Partition function of an Ising spin glass on a small-world ring

Spins σ = ±1 on sites a to o have H = −ΣJσσ′ over 23 bonds.
J = 1: ab, af, ao, cd, cn, de, dh, ef, fg, gi, in, jk, lm, no
J = −1: an, bc, bf, gh, hi, hm, ij, kl, mn
Bound ln Z at kT = 2.

Bounds are rounded outwards (lower ones down, upper ones up), and the gaps between them come from the printed numbers.

As a trial state, keep only the tree ab, ao, bc, cd, cn, de, ef, fg, gi, hi, ij, jk, kl, lm. Correlations multiply along it, with t = tanh(1/2) = 0.4621, so the other bonds' J⟨σσ⟩ are: af via bcde, −t⁵; an via bc, t³; bf via cde, t⁴; dh via efgi, −t⁵; gh via i, t²; hm via ijkl, t⁵; in via gfedc, t⁶; mn via lkjigfedc, −t¹⁰; no via cba, −t⁴. Gibbs–Bogoliubov adds (t² + t³ − t⁵ + t⁶ − t¹⁰)/T to 15 ln 2 + 14 ln cosh(1/2), so ln Z ≥ 12.229. Retuning the tree's correlations gives 12.292, with hi moving most, to −0.68.

If a random tree contains each bond with probability ρ, then H is the mean of tree models with couplings J/ρ, and convexity bounds ln Z from above. With the two trees
ao, bc, bf, cd, ef, fg, gh, hi, hm, ij, in, jk, kl, no
ab, af, an, cn, de, dh, gi, hi, hm, jk, kl, lm, mn, no
equally likely, ln Z ≤ 15 ln 2 + 9 ln cosh(1) + 5 ln cosh(1/2) ≤ 14.902. Over all 53,596 spanning trees, ρ is the effective resistance: it runs from about 0.45 on an to about 0.80 on ij. The unrounded values give 14.739.

Any n sites can hold Σρ ≤ n − 1, and within that limit the best ρ evens out |J|/ρ. Taking the densest part each time, and then contracting it, gives the bonds among a, b, c, d, e, f, g, h, i, m, n, o, with Σ|J| = 19 for eleven tree bonds; then ij, jk, kl, lm, with Σ|J| = 4 for three tree bonds. So ln Z ≤ 15 ln 2 + 11 ln cosh(19/22) + 3 ln cosh(2/3) ≤ 14.695, whatever the signs.

Splitting Z by the relative signs of some spins merges them into one, which feels the sum of their fields. Each line bounds one branch's ln Z with its own best ρ, after any constant ΣJσσ′/T among the merged spins.
i = m: field g − 2h − j + l; 14 ln 2 + 2 ln cosh(1) + 8 ln cosh(13/16) + 3 ln cosh(2/3) ≤ 13.587
i = −m: field g − j − l + 2n; 14 ln 2 + ln cosh(1) + 9 ln cosh(5/6) + 3 ln cosh(2/3) ≤ 13.580
i = m = k: field g − 2h; 13 ln 2 + 2 ln cosh(1) + 8 ln cosh(13/16) ≤ 12.272
i = m = −k: field g − 2h − 2j + 2l; 13 ln 2 + 4 ln cosh(1) + 8 ln cosh(13/16) ≤ 13.139
i = −m = k: field g − 2l + 2n; 13 ln 2 + 2 ln cosh(1) + 9 ln cosh(5/6) ≤ 12.698
i = −m = −k: field g − 2j + 2n; 13 ln 2 + 2 ln cosh(1) + 9 ln cosh(5/6) ≤ 12.698
i = m = k = h: field d; −1 + 12 ln 2 + 5 ln cosh(4/5) + 2 ln cosh(3/4) + 2 ln cosh(1/2) ≤ 9.529
i = m = k = −h: field −d + 2g; 1 + 12 ln 2 + ln cosh(1) + 8 ln cosh(13/16) ≤ 12.145
i = m = −k = h: field d − 2j + 2l; −1 + 12 ln 2 + 2 ln cosh(1) + 5 ln cosh(4/5) + 2 ln cosh(3/4) + 2 ln cosh(1/2) ≤ 10.396
i = m = −k = −h: field −d + 2g − 2j + 2l; 1 + 12 ln 2 + 3 ln cosh(1) + 8 ln cosh(13/16) ≤ 13.012
i = −m = k = h: field d − 2l + 2n; 12 ln 2 + 2 ln cosh(1) + 7 ln cosh(6/7) + ln cosh(1/2) ≤ 11.613
i = −m = k = −h: field −d + 2g − 2l + 2n; 12 ln 2 + 3 ln cosh(1) + 7 ln cosh(13/14) ≤ 12.283
i = −m = −k = h: field d − 2j + 2n; 12 ln 2 + 2 ln cosh(1) + 7 ln cosh(6/7) + ln cosh(1/2) ≤ 11.613
i = −m = −k = −h: field −d + 2g − 2j + 2n; 12 ln 2 + 3 ln cosh(1) + 7 ln cosh(13/14) ≤ 12.283
The table sums Z over these branches and those of further splits, giving each its own retuned tree for the lower bound. The spins are picked greedily for the upper bound, in an untimed search. Gaps are relative to ln Z − 15 ln 2, which by enumeration is 2.577.
spins merged | ln Z ≥ | ln Z ≤ | gap | time
im | 12.398 | 14.277 | 73% | 0.1 s
imk | 12.556 | 14.135 | 61% | 0.2 s
imkh | 12.612 | 14.105 | 58% | 0.3 s
imkhc | 12.691 | 13.986 | 50% | 0.7 s
imkhcf | 12.837 | 13.807 | 38% | 1 s
imkhcfa | 12.925 | 13.367 | 17% | 1 s
imkhcfan | 12.952 | 13.106 | 6.0% | 2 s

Of three rings of 3 bonds, abf and ano are frustrated; of two rings of 4 bonds, hinm is frustrated. Enumeration gives the levels −15 (×20), −13 (×106), −11 (×394), −9 (×1022), … and ln Z = 12.974. Bethe's choice ρ = 1 gives 13.160, which the bounds already show to be too high. At other temperatures, without branching, ln Z is bounded as follows.
T | tree ≥ | exact | reweighted ≤
8 | 10.50 | 10.57 | 10.70
4 | 10.85 | 11.09 | 11.56
1 | 17.84 | 18.80 | 24.24
1/2 | 32.20 | 33.09 | 46.72